Ground-state conditions that use the Hamiltonian: 7 electrons in 6 orbitals of the methyleneamidogen radical with its C–N bond stretched to 2.60 Å

The methyleneamidogen radical (CH₂N, SMILES C=[N]), with its C–N bond stretched from 1.21 to 2.60 Å. It lies in the yz plane. We keep 7 electrons in 6 localized ROHF/6-31G orbitals of the doublet, and freeze the other 8. Filled in the mean field: 1 = s(N), 2 = sp(C), 3 = px(N). Half filled: 4 = py(N). Empty: 5 = px(C), 6 = pz(N).

H = Σ h_pq E_pq + ½ Σ (pq|rs)(E_pq E_rs − δ_qr E_ps), where E_pq = a_p†a_q + b_p†b_q, and a and b annihilate up and down electrons. Our bounds are for this finite model, defined by these rounded integrals, with h_pq = h_qp, (pq|rs) = (qp|rs) = (rs|pq) and all others zero. All energies are in millihartree.
h11 = −3862, h22 = −2344, h33 = −3333, h44 = −3380, h55 = −1882, h66 = −3399, h12 = −51, h16 = 87, h26 = 262, h35 = 84
(11|11) = 685, (11|22) = 257, (11|33) = 653, (11|44) = 666, (11|55) = 198, (11|66) = 665, (22|22) = 626, (22|33) = 252, (22|44) = 252, (22|55) = 525, (22|66) = 294, (33|33) = 671, (33|44) = 616, (33|55) = 198, (33|66) = 616, (44|44) = 698, (44|55) = 196, (44|66) = 628, (55|55) = 607, (55|66) = 227, (66|66) = 701
(12|12) = 5, (13|13) = 134, (14|14) = 137, (15|15) = 1, (16|16) = 134, (23|23) = 2, (24|24) = 2, (25|25) = 65, (26|26) = 36, (34|34) = 34, (35|35) = 3, (36|36) = 34, (46|46) = 35, (56|56) = 4
(11|12) = −1, (11|16) = 6, (11|26) = −79, (11|35) = −29, (22|12) = 3, (22|16) = −44, (22|26) = 78, (22|35) = 13, (33|16) = −4, (33|26) = −71, (33|35) = −30, (44|16) = −4, (44|26) = −73, (44|35) = −27, (55|12) = −2, (55|16) = −29, (55|26) = 75, (55|35) = 18, (66|12) = 2, (66|16) = −11, (66|26) = −78, (66|35) = −25
(12|16) = −25, (12|26) = −2, (13|15) = −9, (13|23) = 1, (13|25) = 6, (13|36) = −4, (14|46) = −4, (15|25) = −2, (16|26) = −3, (16|35) = −3, (23|25) = 5, (23|36) = −7, (23|56) = 1, (24|46) = −7, (25|36) = −1, (25|56) = 14, (26|35) = 8, (34|45) = −2, (36|56) = −2

We want to raise a lower bound on the energy E of the lowest doublet by using that it is an eigenstate, and not just any state. The variational 2-RDM (two-electron reduced density matrix) lower bound, or bootstrap, is a semidefinite program. Its unknowns are the one- and two-body moments (expectation values), and it minimizes ⟨H⟩ under conditions that the true state meets. The moments that it finds, the minimizer, need not be those of any state. They can be taken real, and averaged over spin rotations and the changes of orbitals' signs that leave H unchanged. For an open shell, averaging over rotations makes the program smaller but the bound weaker. They obey the sum rules ⟨N⟩ = 7, ⟨E_pq N⟩ = 7⟨E_pq⟩ and ⟨S²⟩ = ¾. The usual conditions are ⟨O†O⟩ ≥ 0 for every O that removes two electrons (the P condition), adds two (Q) or moves one (G), and each splits into a singlet and a triplet block by the spin of O. We first tried the removal and attachment conditions below on top of P, Q and G, with thresholds just under the exact ones, but together they closed under 1% of the gap. So, to give them more to do, we start with P alone. At each step we try further conditions, going on to larger ones, up to a limit, if none gains much. We shortlist them by their results, and from that list keep the cheapest that gains at least three quarters as much as the best.

For orbital 1, say, α1 = a1†a1, β1 = b1†b1, α1′ = 1 − α1, n1 = E11, m1 = 2 − n1, q1 = n1 − 1, S1 is its spin, and z1 and s1 project on zero and single occupation. A configuration lists the number of electrons in each orbital. The upper bound comes from a trial state, here the lowest doublet eigenvector, at −13351.194. Its main configurations, with their weights rounded down, are 211111 79.2%, 221110 17.7%, 222100 1.1%, 212101 0.89%, 201112 0.60%, 121111 0.19%. Numbers are computed in floating point unless they are called proved. Proved bounds are rounded outwards. Unproved energies and gains can be off by 1 in their last digit, as we round them so that they add up. Working uses the printed numbers, an expectation value given without working uses the unrounded moments, and a 0 may be a small number rounded.

If O takes the state into sectors whose energies are all at least E + Δ, then ⟨O†[H, O]⟩ ≥ Δ⟨O†O⟩. With O a combination of single annihilators (removal) or creators (attachment), this is a matrix condition on the two-body moments, as in the extended Koopmans theorem.

We need proved thresholds Δ. The trial state proves E ≤ −13351.193, and P, Q and G prove these bounds on the neighbouring sectors, all rounded outwards.
Removing an electron gives a singlet, at least −12913.945, or a triplet, at least −12992.975. So removal energies are at least −12992.975 − (−13351.193) ≥ 358.
Adding an electron gives a singlet, at least −13245.472, or a triplet, at least −13267.011. So attachment energies are at least −13267.011 − (−13351.193) ≥ 84.

Step 1. P alone gives −16634.127, which leaves a gap of 3282.933. We show a few of the moments, rounded, in units of 10⁻³. We mostly pick ones that differ a lot from the trial state's, or that a test below depends on.
moment | meaning | trial state | minimizer
q2 | excess electrons in sp(C) | 185 | 2418
q4 | excess electrons in py(N) | 0 | −994
s4 | py(N) singly occupied | 1000 | −30
m1q2 | holes in s(N) times excess electrons in sp(C) | 3 | −10715
S1·S2 | spin correlation of s(N) and sp(C) | 0 | −1769
E61 | an electron from s(N) to pz(N) | 15 | 971
E62 | an electron from sp(C) to pz(N) | −377 | 299
Against the trial state, the minimizer changes the terms of H that move no electrons by −2855.86. Among the others, it saves most on moving an electron from s(N) to pz(N) (−310.88).

The largest Δ at which each condition holds in the trial state is 415 for removal and 143 for attachment, and in the minimizer 940 and −450. That leaves out the eigenvectors of the right-hand side's matrix with eigenvalues under 0.0001.

At each step we search separately for broken removal and attachment inequalities, and reserve up to two numbered tests for them in this step, and up to one in each later step, even if other kinds of test promise more. To find the other numbered tests, we scan thousands of simple inequalities at the minimizer, and pick a few that it breaks, favouring short ones with a large estimated gain. For contrast, we sometimes add one that it meets.

(1) This tests the energy of adding an electron to py(N), with O = a4†. We write out the commutator's largest terms, with the moments as plain numbers, and add the others last.
⟨O†[H, O]⟩ = ⟨298.75 m1q4 − 298.75 m1 − 125.5 q2q4 + 125.5 q2 + 299.5 q3 − 299.5 q3q4 − 264.25 + …⟩ = 298.75(1.254) − 298.75(−1.2421) − 125.5(−2.4244) + 125.5(2.4185) + 299.5(−0.9864) − 299.5(0.9805) − 264.25 + (−923.51) ≈ −423.35
⟨O†O⟩ = ⟨½ − ½ q4⟩ = 0.997
With Δ = 84, ⟨O†[H, O]⟩ − Δ⟨O†O⟩ = −423.35 − 84(0.997) ≈ −507.1, which is impossible. The trial state gives 52.93.

(2) X = m1 + 2 q2 + q5 − 2 takes integer values, so X² ≥ X.
⟨X⟩ = ⟨m1 + 2 q2 + q5 − 2⟩ = −1242 + 2(2418) + (−994) − 2000 = 600
⟨X²⟩ = ⟨9 − 3 m1 − 8 q2 − 4 q5 + 2 z1 − 4 s2 − s5 + 4 m1q2 + 2 m1q5 + 4 q2q5⟩ = 9000 − 3(−1242) − 8(2418) − 4(−994) + 2(−2027) − 4(3355) − 6 + 4(−10715) + 2(1254) + 4(−2425) = −70174
⟨½X(X − 1)⟩ = ½(−70174) − ½(600) = −35387, which is impossible. The trial state gives 2509.

Erdahl's T1 condition is ⟨O†O + OO†⟩ ≥ 0 for any sum O of products of three annihilators. The three-body terms cancel. Three sets in braces give the orbitals for each of O's three factors. We can ask that a few orbitals have a positive reduced density matrix, with only the electron numbers and spins that the other orbitals can complete. Its higher moments are new unknowns, shared with any other condition on those orbitals.
A condition's cost is its number of Lagrange multipliers: one for an equation or inequality, and r(r + 1)/2 for each spin block with r rows, which makes 2034 for P, Q and G. Its least eigenvalue is that of its matrix at the current minimizer, in the moments' units, with a row for each distinct product of operators. Its gain is the rise in the bound when we add it and solve again. A density matrix has a row for each allowed state. Higher moments are chosen to make the least eigenvalue as large as possible, even where kept conditions share them.
To search for good orbitals for a type of condition, we estimate the gains of many choices, solve with up to three of the most promising, and list the best. Other candidates may just take the orbitals of a numbered test. In all we solve with 14 conditions, and list 10.
condition | cost | least eigenvalue | gain
(2) alone | 1 | – | 505.011
(1) alone | 1 | – | 271.019
density matrix of {2,5} | 15 | −597 | 1044.957
attachment energies ≥ 84 | 21 | – | 317.158
removal energies ≥ 358 | 21 | – | 0.000
T1 on {1}{4,6}{1,3,5} | 65 | −2070 | 1216.634
triplet Q | 120 | −877 | 1317.609
singlet Q | 231 | −2485 | 2228.602
singlet G | 666 | −8635 | 2889.413
triplet G | 666 | −4309 | 2027.293
We keep singlet Q, and the gap falls to 1054.331.

Step 2.
moment | meaning | trial state | minimizer
m1 | holes in s(N) | 3 | −1051
m1q3 | holes in s(N) times excess electrons in px(N) | 0 | −641
q2q5 | excess electrons in sp(C) times excess electrons in px(C) | −11 | −978
S1·S6 | spin correlation of s(N) and pz(N) | −1 | −618
E61 | an electron from s(N) to pz(N) | 15 | 88

(3) This tests the energy of adding an electron to px(N), with O = a3†.
⟨O†[H, O]⟩ = ⟨−293 m1 − 257.75 + 335.5 s3 + 293 m1q3 + 299.5 q4 + 299.5 q6 − 299.5 q3q4 + …⟩ = −293(−1.0514) − 257.75 + 335.5(0.7052) + 293(−0.6409) + 299.5(−0.4421) + 299.5(−0.3735) − 299.5(−0.3001) + 48.71 ≈ −6.56
⟨O†O⟩ = ⟨½ − ½ q3⟩ = 0.6251
With Δ = 84, ⟨O†[H, O]⟩ − Δ⟨O†O⟩ = −6.56 − 84(0.6251) ≈ −59.07, which is impossible. The trial state gives 47.76. Mixing in 59.07/106.83 ≈ 55% of the trial state would repair it, so alone it can close at most that much of the gap.

(4) An orbital that is empty or doubly occupied acts as a spin ½ (Anderson's pseudospin), which adding a pair flips. W = ¼[(n2 − 1)(n5 − 1) − (E25² + E52²)] is a product of the pseudospins of sp(C) and px(C). It is ¼ or −¾ if neither is singly occupied, and otherwise 0. So W ≥ −¾(1 − s5).
⟨¾(1 − s5) + W⟩ = ⟨¾ − ¾ s5 + ¼ q2q5 − ½ E52²⟩ = 750 − ¾(999) + ¼(−978) − ½(0) ≈ −244, which is impossible. The trial state gives 14.3.

The stability condition is ⟨[O†, [H, O]]⟩ ≥ 0 for every combination O of the E_pq, which keeps N and S and so can't lower the energy.
We solve with 14 conditions, and list 11.
condition | cost | least eigenvalue | gain
(4) alone | 1 | – | 91.165
(3) alone | 1 | – | 0.350
density matrix of {2,5} | 15 | −122 | 232.163
T1 on {5}{2,5}{2,6} | 16 | −503 | 462.390
attachment energies ≥ 84 | 21 | – | 0.363
removal energies ≥ 358 | 21 | – | 0.005
(4) for every choice of orbitals | 30 | – | 94.061
triplet Q | 120 | −847 | 420.852
stability condition | 666 | – | 0.000
triplet G | 666 | −1334 | 351.481
singlet G | 666 | −1535 | 746.651
The last addition has cut the gain of attachment energies ≥ 84 from 317.158 to 0.363. We keep singlet G, and the gap falls to 307.680.

Step 3.
moment | meaning | trial state | minimizer
m1 | holes in s(N) | 3 | −917
q3 | excess electrons in px(N) | 19 | −255
z1 | s(N) empty | 0 | 888
E62 | an electron from sp(C) to pz(N) | −377 | 11
E61² | a pair from s(N) to pz(N) | −17 | −994

(5) This tests the energy of adding an electron to s(N), sp(C) and pz(N), with O = −a1† + 6 a2† − 3 a6†.
⟨O†[H, O]⟩ = ⟨−13281.75 + 10557 s2 − 8784 m1 + 8390.25 q6 + 8427 q3 + 8513.25 q4 + 3840 s6 + …⟩ = −13281.75 + 10557(0.9827) − 8784(−0.9168) + 8390.25(−0.4231) + 8427(−0.2551) + 8513.25(−0.2411) + 3840(0.3477) + 2854.87 ≈ 1583.64
⟨O†O⟩ = ⟨45/2 + ½ m1 − 18 q2 − (9/2) q6 + 6 E21 − 3 E61 + 18 E62⟩ = 25.0655
With Δ = 84, ⟨O†[H, O]⟩ − Δ⟨O†O⟩ = 1583.64 − 84(25.0655) ≈ −521.86, which is impossible. The trial state gives 1893.19. So alone it can close at most 521.86/2415.05 ≈ 22% of the gap.

(6) The spin of sp(C) can couple to s(N) only while that holds one electron, and S1·S2 is −¾ in a singlet and ¼ in a triplet. So S1·S2 ≥ −¾ s1.
⟨¾ s1 + S1·S2⟩ = ¾(−2693) + (−247) ≈ −2267, which is impossible. The trial state gives 1.5.

We solve with 11 conditions, and list 9.
condition | cost | least eigenvalue | gain
(5) alone | 1 | – | 5.590
density matrix of {1,2} | 15 | −381 | 286.247
T1 on {5}{2,5}{2,6} | 16 | 0.72 | 0.000
attachment energies ≥ 84 | 21 | – | 6.113
removal energies ≥ 358 | 21 | – | 0.000
(6) for every choice of orbitals | 30 | – | 292.168
T1 on {1}{3,4,6}{3,4,6} | 51 | −296 | 113.173
triplet Q | 120 | −437 | 295.162
triplet G | 666 | −1450 | 298.748
The last addition has raised the gain of attachment energies ≥ 84 from 0.363 to 6.113. We keep the density matrix of {1,2}, and the gap falls to 21.433.

Step 4.
moment | meaning | trial state | minimizer
s2 | sp(C) singly occupied | 803 | 81
S2·S6 | spin correlation of sp(C) and pz(N) | −375 | −865
S3·S5 | spin correlation of px(N) and px(C) | −425 | 101
S4·S5 | spin correlation of py(N) and px(C) | −421 | 123
E62 | an electron from sp(C) to pz(N) | −377 | −509
Against the trial state, the minimizer changes the terms of H that move no electrons by +59.08. Among the others, it saves most on moving an electron from sp(C) to pz(N) (−63.76).

(7) The spin of sp(C) can't pair fully with px(N) and pz(N) at once. They have spin j ≤ 1, and its product with a spin ½ is at least −(j + 1)/2. So S2·(S3 + S6) ≥ −s2.
⟨s2 + S2·S3 + S2·S6⟩ = 81 + (−314) + (−865) = −1098, which is impossible. The trial state gives 117.

We solve with 10 conditions, and list 8.
condition | cost | least eigenvalue | gain
(7) alone | 1 | – | 7.666
T1 on {2}{6}{3,5} | 13 | −331 | 12.399
density matrix of {2,6} | 15 | −144 | 8.652
attachment energies ≥ 84 | 21 | – | 0.000
removal energies ≥ 358 | 21 | – | 0.000
(7) for every choice of orbitals | 60 | – | 9.780
triplet Q | 120 | −253 | 9.772
triplet G | 666 | −497 | 12.528
We keep T1 on {2}{6}{3,5}, and the gap falls to 9.034.

Step 5. The unit is now 10⁻⁴.
moment | meaning | trial state | minimizer
S3·S5 | spin correlation of px(N) and px(C) | −4254 | −5198
S4·S5 | spin correlation of py(N) and px(C) | −4214 | −1861
E61² | a pair from s(N) to pz(N) | −167 | −409
E62q5 | an electron from sp(C) to pz(N), times excess electrons in px(C) | 109 | 970
E62E53 | electrons from sp(C) to pz(N) and from px(N) to px(C) | −1281 | −6678

(8) This tests the amplitude for moving two electrons from sp(C) and px(N) to px(C) and pz(N) with the T1 operators u = a2a3b3, v = a2a5b5, w = a5b5a6 and x = a3b5a6, writing (u,v) for ⟨u†v + vu†⟩.
(u,u) = ⟨α2α3β3 + α2′α3′β3′⟩ = ⟨½ − ½ s3 + ½ q2q3⟩ = 652
(v,v) = ⟨α2α5β5 + α2′α5′β5′⟩ = ⟨½ − ½ s5 + ½ q2q5⟩ = −95, which is already impossible
(w,w) = ⟨α5β5α6 + α5′β5′α6′⟩ = ⟨½ − ½ s5 + ½ q5q6⟩ = 897
(x,x) = ⟨α3β5α6 + α3′β5′α6′⟩ = ⟨¼ + ¼ q3q5 + ¼ q3q6 + ¼ q5q6 − ⅓ S3·S5 + ⅓ S3·S6 − ⅓ S5·S6⟩ = 5738
(u,v) = ⟨a5†b5†b3a3⟩ = ⟨½ E53²⟩ = −56
(u,w) = 0
(u,x) = ⟨a6†b5†b3a2⟩ = ⟨⅙ E52E63 + ⅓ E62E53⟩ = −2268
(v,w) = ⟨−a6†a2 + a6†a2α5 + a6†a2β5⟩ = ⟨½ E62q5⟩ = 485
(v,x) = ⟨−a3†a6†a5a2⟩ = ⟨−⅙ E32E65 + ⅙ E62E35⟩ = 212
(w,x) = ⟨−a5†a3 + a5†a3β5 + a5†a3α6⟩ = ⟨−⅓ E53 + ½ E53n5 + ⅙ E53q6 − ⅙ E63E56⟩ = −1423
For O = 2u − 2v + 2w + x, (O,O) = 4(652) + 4(−95) + 4(897) + 5738 − 8(−56) + 8(0) + 4(−2268) − 8(485) − 4(212) + 4(−1423) = −7490, which is impossible. The trial state gives 2568. So alone it can close at most 7490/10058 ≈ 74% of the gap.

(9) Let T = S2 + S3 + S5, the spin of sp(C), px(N) and px(C), and X = s2 + s3 + s5 − 2. If all are singly occupied, X = 1 and a spin is left over, so T² ≥ ¾. Otherwise X ≤ 0. So T² ≥ ¾X.
⟨T² − ¾X⟩ = ⟨3/2 + 2 S2·S3 + 2 S2·S5 + 2 S3·S5⟩ = 15000 + 2(−3268) + 2(1746) + 2(−5198) = 1560, so it holds. The trial state gives 4231.

T2 is like T1, but for products of a creator followed by two annihilators. T2′ extends T2 by letting each of its two squares add its own single annihilators, on any of the same orbitals, to O. Braces limit O to some orbitals.
We solve with 30 conditions, and list 12. From a long list like this one we also drop some at random, but never the best of all.
condition | cost | least eigenvalue | gain
(8) alone | 1 | – | 1.373
removal energies ≥ 358 | 21 | – | 0.000
attachment energies ≥ 84 | 21 | – | 0.000
T1 on {2,3,5} | 37 | −346 | 1.178
T1 on {2,6}{3,5}{3,5} | 39 | −738 | 2.318
T2′ on {1,5} | 81 | −101 | 0.028
density matrix of {2,3,5} | 104 | −31 | 1.508
triplet Q | 120 | −397 | 1.053
T1 on {2,6}{3,5}{1,2,6} | 157 | −806 | 2.800
T2 on {2,6}†{2,6}{3,5} | 172 | −771 | 2.545
T1 on {2,3,5,6} | 220 | −749 | 3.271
triplet G | 666 | −682 | 1.890
We keep T1 on {2,6}{3,5}{1,2,6}, and the gap falls to 6.234.

How much does the threshold matter? The least attachment energy, from the sectors' lowest eigenvalues, is 127.3. We impose the attachment condition with several thresholds, valid or not.
Δ | bound at the start | with our other additions
34 | −16358.084 | −13357.428
84 | −16316.969 | −13357.428
148 | −16239.323 | −13357.426
163 | −16215.062 | −13356.698
243 | −16071.804 | over 100 above the trial state
From Δ = 243 on, a result lies above the trial state's −13351.194. So a threshold that is only guessed can give a false bound.

Our five additions cost 1082. Leaving out each addition in turn would lose 88.186, 311.656, 276.209, 0.000 and 2.800. So T1 on {2}{6}{3,5} could now be dropped. For comparison, P, Q and G leave 8.919 alone, or 0.239 with all of T2′.

For the member of the multiplet with Sz = S, which S₊ annihilates, instead of the average over rotations, P, Q and G alone would cost 5772 and leave an energy gap of 4.720.

For the conditions that we kept, the Lagrange multipliers write H as a constant plus terms with nonnegative expectation values (a sum-of-squares certificate, too long to print). Rounding them and the trial state, checking in exact arithmetic and rounding the result outwards proves −13357.429 ≤ E ≤ −13351.193.
Evaluating the certificate in the trial state shows where the remaining gap is, rounded so as to add up: 0.391 in P, 0.897 in singlet Q, 1.667 in singlet G, 0.341 in the density matrix of {1,2} and 2.938 in T1 on {2,6}{3,5}{1,2,6}. The other condition has under 0.001.